Three qubits on a triangle with YY coupling, and one mode with transverse coupling

With Pauli matrices X, Y, Z and an untruncated oscillator a, in units of a's quantum,
H = 0.5(Z₁ + Z₂) + Z₃ + 0.5(Y₁Y₂ + Y₁Y₃ + Y₂Y₃) + a†a + 0.8X₂(a + a†).
Bound the ground energy E from below, by sums of squares and by constraints on the ground state's moments.

Bounds are rounded outwards (lower ones down, upper ones up). Gaps and percentages come from the printed numbers, unless stated otherwise.

H is real and commutes with Z₁Z₂Z₃(−1)^(a†a). A Ritz state with up to 10 quanta gives E ≤ −2.5465363, which is S ≈ 0.347 below the uncoupled level at −2.200. Dropping the square A†A with A = 0.8X₂ + a leaves −0.64 + 0.5(Z₁ + Z₂) + Z₃ + 0.5(Y₁Y₂ + Y₁Y₃ + Y₂Y₃), so E ≥ −2.8397, a gap of 0.84 S.

Any other squares A†A may be dropped too, if what remains acts on the qubits alone. Letting A combine a, a† and qubit operators of the same symmetry gives −2.5936, closing 84% of that gap. Further terms in A, the best pair first, with the runners-up in brackets:
Z₁Z₂Z₃a and Z₁Z₂Z₃a†: −2.5551, 97% closed (in their place, the pair with Z₁Z₂a would reach about −2.5551 and that with Z₂Z₃a −2.5553).
Z₂a and Z₂a†: −2.5534, 98% closed (in their place, the pair with Z₁Z₃a would reach about −2.5534 and that with X₁X₂a −2.5545).

Pruned and rounded, such a certificate is H = R + Σ Qᵢⱼvᵢ†vⱼ, with Q positive semidefinite and given by its lower triangle:
v = (X₂, iY₂, iY₃, iY₁Z₃, iZ₁Y₂Z₃, Z₂a, Z₂a†),
Q = [0.148; −0.336, 0.895; −0.046, 0.106, 0.016; 0.085, −0.195, −0.027, 0.051; 0.084, −0.137, −0.027, 0.049, 0.075; −0.113, 0.576, 0.036, −0.065, 0.08, 0.903; −0.113, 0.224, 0.036, −0.065, −0.08, 0, 0.097].
Expanding reproduces H's terms with oscillators, here up to adjoints:
X₂a: 0.576 + 0.224 = 0.8
a†a: 0.903 + 0.097 = 1
iY₂a: 0.113 − 0.113 = 0
iZ₂Y₃a: −0.036 + 0.036 = 0
iY₁Z₂Z₃a: 0.065 − 0.065 = 0
Z₁X₂Z₃a: 0.08 − 0.08 = 0
What remains is R = −1.282 + 0.5Z₁ − 0.172Z₂ + Z₃ + 0.5(Y₁Y₂ + Y₁Y₃) + 0.274Z₁Z₃ + 0.288Y₂Y₃ + 0.39Y₁Y₂Z₃ + 0.168Z₁Z₂Z₃, whose lowest eigenvalue gives E ≥ −2.607. This short version closes 79% of the first gap.

Allowing every A that is linear in the oscillator is the same as minimizing ⟨H⟩ over moments of degree 2 with all ⟨A†A⟩ ≥ 0, and gives −2.5530. An eigenstate also has ⟨[H, O]⟩ = 0, which that optimum violates. Of the most violated cases, these four gain most, with shares from unrounded bounds:
[H, iY₁X₂Z₃a†a] = 0.8i(Y₁Z₃a − Y₁Z₃a†) − X₂X₃a†a + Z₂Z₃a†a + X₁X₂Z₃a†a − Y₁Y₂Z₃a†a has the mean −0.080. Imposed alone, it closes 49% of what is left.
[H, iY₁X₂a†a] = 0.8i(Y₁a − Y₁a†) + Z₂a†a + X₁X₂a†a − Y₁Y₂a†a + Y₁Z₂Y₃a†a has the mean 0.063. Imposed alone, it closes 43% of what is left.
[H, iZ₁X₂Y₃a†a] = 0.8i(Z₁Y₃a − Z₁Y₃a†) − X₁X₂a†a + Z₁Z₂a†a + 2Z₁X₂X₃a†a − Z₁Y₂Y₃a†a has the mean −0.075. Imposed alone, it closes 35% of what is left.
[H, iX₂Y₃a†a] = 0.8i(Y₃a − Y₃a†) + Z₂a†a + 2X₂X₃a†a − Y₂Y₃a†a + Y₁Z₂Y₃a†a has the mean 0.056. Imposed alone, it closes 26% of what is left.
A ground state has ⟨O†[H, O]⟩ ≥ 0 as well, since O cannot lower its energy. One case limits the fourth moment:
O = a²: ⟨1.6X₂a†²a + 2a†²a²⟩ ≤ 0.

In the table O runs over the products whose commutator fits the degree, and ⟨Oᵢ†[H, Oⱼ]⟩ is a positive matrix. A row keeps the bound from a subset of its constraints if that came out higher.
constraints | moments | lower bound | gap/S | time
degree 2: squares | 103 | −2.5530 | 0.019 | 30 ms
and [H, O] | 103 | −2.546599 | 1.8e-4 | 40 ms
and O†[H, O] | 103 | −2.5465379* | 4.6e-6 | 0.4 s
degree 4: squares alone | 251 | −2.5530 | 0.019 | 0.3 s
and O†[H, O] for O = a² | 251 | −2.54669 | 4.4e-4 | 0.2 s
and [H, O] | 251 | −2.5465386 | 6.6e-6 | 0.3 s
and O†[H, O] | 251 | −2.5465379* | 4.6e-6 | 5 s
*Proved, but the solver was too inaccurate to tell whether these constraints give more.
Squares of degree 4 alone gain nothing, as their quartic terms cannot cancel. The solver's residuals are bounded with the ground state's ‖aᵏψ‖ ≤ 0.8ᵏ, which follows from taking those powers for O. Maximizing ⟨H⟩ under the last row's constraints gives E ≤ −2.5465328 with no trial state.

With ⟨H⟩ held below the Ritz bound, the sixth row encloses these moments of the equal mixture of ground states:
moment | first row's optimum (uncertified) | proved
⟨Z₁⟩ | −0.937 | [−0.9365, −0.9364]
⟨Z₂⟩ | −0.621 | [−0.6243, −0.6241]
⟨Z₃⟩ | −0.955 | [−0.9549, −0.9548]
⟨Y₁Y₂⟩ | −0.211 | [−0.2198, −0.2196]
⟨Y₁Y₃⟩ | −0.221 | [−0.2163, −0.2162]
⟨Y₂Y₃⟩ | −0.134 | [−0.1392, −0.1390]
⟨X₂a⟩ | −0.539 | [−0.5125, −0.5124]
⟨a²⟩ | 0.431 | [0.4099, 0.4100]
⟨a†a⟩ | 0.327 | [0.2960, 0.2962]